How much charge puts PH¹⁵⁺'s 1sσ level at −112.5?

An electron in ℝ³ has H = −½Δ − λ(15/r_A + 1/r_B) in atomic units, with A and B fixed 0.1 apart. 1sσ is the lowest level with axial angular momentum 0. We enclose the coupling λ at which its energy is −112.5.

Bounds are rounded outwards (lower ones down, upper ones up), and the denominator ⟨P·WP⟩ is rounded down. Gaps come from the printed bounds.

Put ξ = (r_A+r_B)/0.1, η = (r_B−r_A)/0.1 and ψ = e^(−0.75ξ)P(ξ,η). Times 2r_Ar_B, the equation becomes LP = λWP, with W = 1.6ξ + 1.4η ≥ 0.2 and
LP = −(ξ²−1)(P_ξξ − 1.5P_ξ) − 2ξ(P_ξ − 0.75P) − (1−η²)(P_ηη − 0.5625P) + 2ηP_η.
L is symmetric for the weight e^(−1.5ξ), under which ξ and η are independent, with ⟨ξ⟩ = 5/3, ⟨ξ²⟩ = 29/9, ⟨η²⟩ = 1/3, ⟨η⁴⟩ = 1/5, ⟨η⁶⟩ = 1/7, ⟨η⁸⟩ = 1/9 and ⟨η¹⁰⟩ = 1/11.

λ is the lowest eigenvalue of this problem, and Temple's bound needs a floor ρ under the second. The values of 1/λ are the eigenvalues of the attraction relative to −½Δ + 112.5. For one charge Z they are (1/15)Z times 1 (once), 1/2, 1/3, …, from hydrogen's levels at m = 0. By Weyl's inequality, the sum's second is at most A's second plus B's first. So 1/λ₂ ≤ (1)(1/2) + (1/15)(1), and ρ = 30/17 will do. Adding the two top ones already gives λ ≥ 15/16.

L acts as
L(1) = 0.5625 + 1.5ξ − 0.5625η²,
L(η) = 2.5625η + 1.5ξη − 0.5625η³,
L(η²) = −2 + 6.5625η² + 1.5ξη² − 0.5625η⁴,
L(η³) = −6η + 12.5625η³ + 1.5ξη³ − 0.5625η⁵,
so P = 35 + 24η + 9η² + 2η³ has LP = 1.6875 + 52.5ξ + 49.5η + 36ξη + 39.375η² + 13.5ξη² + 11.625η³ + 3ξη³ − 5.0625η⁴ − 1.125η⁵ and WP = 56ξ + 49η + 38.4ξη + 33.6η² + 14.4ξη² + 12.6η³ + 3.2ξη³ + 2.8η⁴.
Then ⟨P·LP⟩/⟨P·WP⟩ ≈ 5180.671/5385.950, the mean, is between 0.96188 and 0.96189, so λ ≤ 0.96189. The residual f = LP − 0.96WP is
1.6875 − 1.26ξ + 2.46η − 0.864ξη + 7.119η² − 0.324ξη² − 0.471η³ − 0.072ξη³ − 7.7505η⁴ − 1.125η⁵.
Averaged over η, f² is about 7.698 − 7.915ξ + 2.155ξ², and its exact coefficients give ⟨f²⟩ ≤ 1.46. The variance is at most ⟨f²/W⟩/⟨P·WP⟩, and W ≥ 0.2 puts that under 1.46/(0.2×5385.950) ≤ 0.00136. Temple's bound, mean − variance/(ρ − mean), is λ ≥ 0.96188 − 0.00136/(30/17 − 0.96189) ≥ 0.9601.

Goerisch's device recovers what W ≥ 0.2 wastes: for any polynomial w, ⟨f²/W⟩ ≤ 2⟨fw⟩ − ⟨Ww²⟩ + ⟨(f−Ww)²⟩/0.2. From 7.30 at w = 0, the best w of degrees (0,1) in ξ and η gives 7.16 (λ ≥ 0.96022), (1,2) gives 3.21 (λ ≥ 0.96113), (1,4) gives 1.40 (λ ≥ 0.96155), (2,6) gives 0.713 (λ ≥ 0.96171) and (4,8) gives 0.512 (λ ≥ 0.96176).

At w = 0, dropping any term but the 35 from 35 + 24η + 9η² + 2η³ leaves only λ ≤ 1.07 without 24η, [0.586, 0.972] without 9η² and [0.940, 0.963] without 2η³.

Lehmann's method maximizes Temple's bound over all P of given degrees in ξ and η, still with ρ = 30/17. The small w has the same degrees as P, and the large w, which the gap refers to, one more in ξ and two more in η. Each row raises whichever degree turns out to help more.
degrees | λ ≥ (small w) | λ ≥ (large w) | λ ≤ | gap/λ | time
(0,0) | none | 0.703 | 1.079 | 39% | 2 ms
(0,1) | 0.794 | 0.940 | 0.971 | 3.2% | 4 ms
(0,2) | 0.9504 | 0.9600 | 0.9622 | 0.23% | 7 ms
(0,3) | 0.96045 | 0.96160 | 0.96189 | 0.030% | 9 ms
(1,3) | 0.961555 | 0.961762 | 0.961843 | 0.0084% | 20 ms
(1,4) | 0.961689 | 0.961799 | 0.961840 | 0.0043% | 30 ms
(2,4) | 0.9618063 | 0.9618277 | 0.9618368 | 0.00095% | 50 ms
(3,4) | 0.9618280 | 0.9618338 | 0.9618366 | 0.00029% | 0.1 s
(4,4) | 0.9618328 | 0.9618353 | 0.9618365 | 0.00012% | 0.2 s

By scaling, charges 15 and 1 at the distance 0.1λ have the energy (−112.5)/λ². By the virial theorem, distance times energy falls as they part, so PH¹⁵⁺ at 0.1 has 1sσ below (−112.5)/0.961837 ≤ −116.9.